Delsarte–Yudin bounds for 110 pure states on ℂP⁴ with the Coulomb repulsion 1/r

N = 110 pure states of a system with 5 levels act as classical particles. Unit vectors x and y have the distance r = √(1 − |⟨x,y⟩|²). The energy E sums 1/r over all 5995 pairs, and E₀ is its minimum.

Bounds are rounded outwards (lower ones down, upper ones up). Gaps come from the printed bounds, and shares of the gap are rounded so that they add up.

With t = |⟨x,y⟩|², a pair has f(t) = 1/(1 − t)^(1/2). The zonal polynomials of ℂP⁴ are P₁ = (5t − 1)/4, P₂ = (21t² − 12t + 1)/10, P₃ = (84t³ − 84t² + 21t − 1)/20, P₄ = (330t⁴ − 480t³ + 216t² − 32t + 1)/35, … By the addition theorem, each structure factor S_k = 1 + (1/55) Σ_pairs P_k(t) is a sum of squares. For h = Σ c_k P_k,
E = 6050 c₀ − 55 h(1) + Σ_pairs (f − h) + 55 Σ_(k≥1) c_k S_k,
so E₀ ≥ 6050 c₀ − 55 h(1) if h ≤ f and c₁, c₂, … ≥ 0.

Where should h touch f? The uniform moments are ⟨t^j⟩ = 1/5, 1/15, 1/35, 1/70, … If S₁ to S_m vanished, a particle's 109 partners would have Σ t^j = 110⟨t^j⟩ − 1 = 21, 19/3, 15/7, 4/7, … up to j = m. Rule m, the Gauss or Radau quadrature for these sums, puts w partners at each root t of a polynomial. As f's derivatives are nonnegative, its Hermite interpolant there is an h ≤ f. Each has c_k ≥ 0, and proves E₀ ≥ 55 Σ w f. The last column is the rule's own 1 + Σ w P_(m+1)(t), which no real configuration can make negative. All entries are calculated from the unrounded t and w.
m | polynomial | t (w) | f(t) | lower bound | S_(m+1)
1 | 109t − 21 | 0.193 (109) | 1.113 | 6672.0 | −4.8
2 | t(63t − 19) | 0 (39.37), 0.302 (69.63) | 1.000, 1.197 | 6747.87 | −0.98
3 | 357t² − 144t + 7 | 0.057 (57.89), 0.347 (51.11) | 1.030, 1.237 | 6756.19 | 1.6
At m = 4, the rule has a root outside (0, 1). Rule 3 has S₅ = 1.4, S₆ = 0.37, S₇ = 1.3, S₈ = 0.99, S₉ = 0.93, and nothing negative up to k = 16, so by duality those degrees add nothing.

For an explicit h of degree 3, round the nodes to 0.05, 0.05, 0.35, 0.35 (doubled where h is tangent). Calculated unrounded and shown to 6 decimals, f's divided differences are
order 0: 1.025978, 1.025978, 1.240347, 1.240347
order 1: 0.539989, 0.714563, 0.954113
order 2: 0.581916, 0.7985
order 3: 0.721948
h = 1.025978 + 0.539989(t − 0.05) + 0.581916(t − 0.05)² + 0.721948(t − 0.05)²(t − 0.35)
= 0.999802 + 0.50887t + 0.257039t² + 0.721948t³
= 1.139339 + 0.710243 P₁ + 0.466184 P₂ + 0.171892 P₃.
Here f − h = (t − 0.05)²(t − 0.35)² f⁽⁴⁾(ξ)/24 ≥ 0, h(1) = 2.48766 and E₀ ≥ 6756.1.

The best of 303 numerical descents has, numerically, 110 inequivalent sites, with t from 8×10⁻⁶ to 0.491. Its verified energy gives 6756.19 ≤ E₀ ≤ 6757.70. Random positions average 6851.43, so the correlation energy (the amount that the upper bound saves) is 93.73. Relative to the correlation energy, the gap is 91% at degree 1, 10% at 2 and 1.6% at 3.

Of the remaining gap of 1.51, Σ (f − h) supplies 74.0% (all shares are uncertified, and from unrounded values). Here the trial's pairs are assigned to the relaxed optimum's nearest shell in t:
r | partners, relaxed | partners, trial | share of gap
0.808 | 51.1 | 51.73 | 49.3%
0.971 | 57.9 | 57.27 | 24.7%
The S_k supply 26.0%. Forbidding P_k at degree 3 adds the last column to the relative gap. A 0 means zero within the solvers' tolerance.
k | c_k | relaxed S_k | trial S_k | share of gap | loss
1 | 0.710 | 0 | 7.3×10⁻⁶ | under 0.1% | 655%
2 | 0.466 | 0 | 0.00069 | 1.2% | 90%
3 | 0.173 | 0 | 0.039 | 24.8% | 8.9%

No slack term can exceed the gap, so a ground state has every r ≥ 0.26 (by interval bounds on the last f − h; the trial's least is 0.714) and S₁ ≤ 1.51/(55c₁) ≤ 0.039.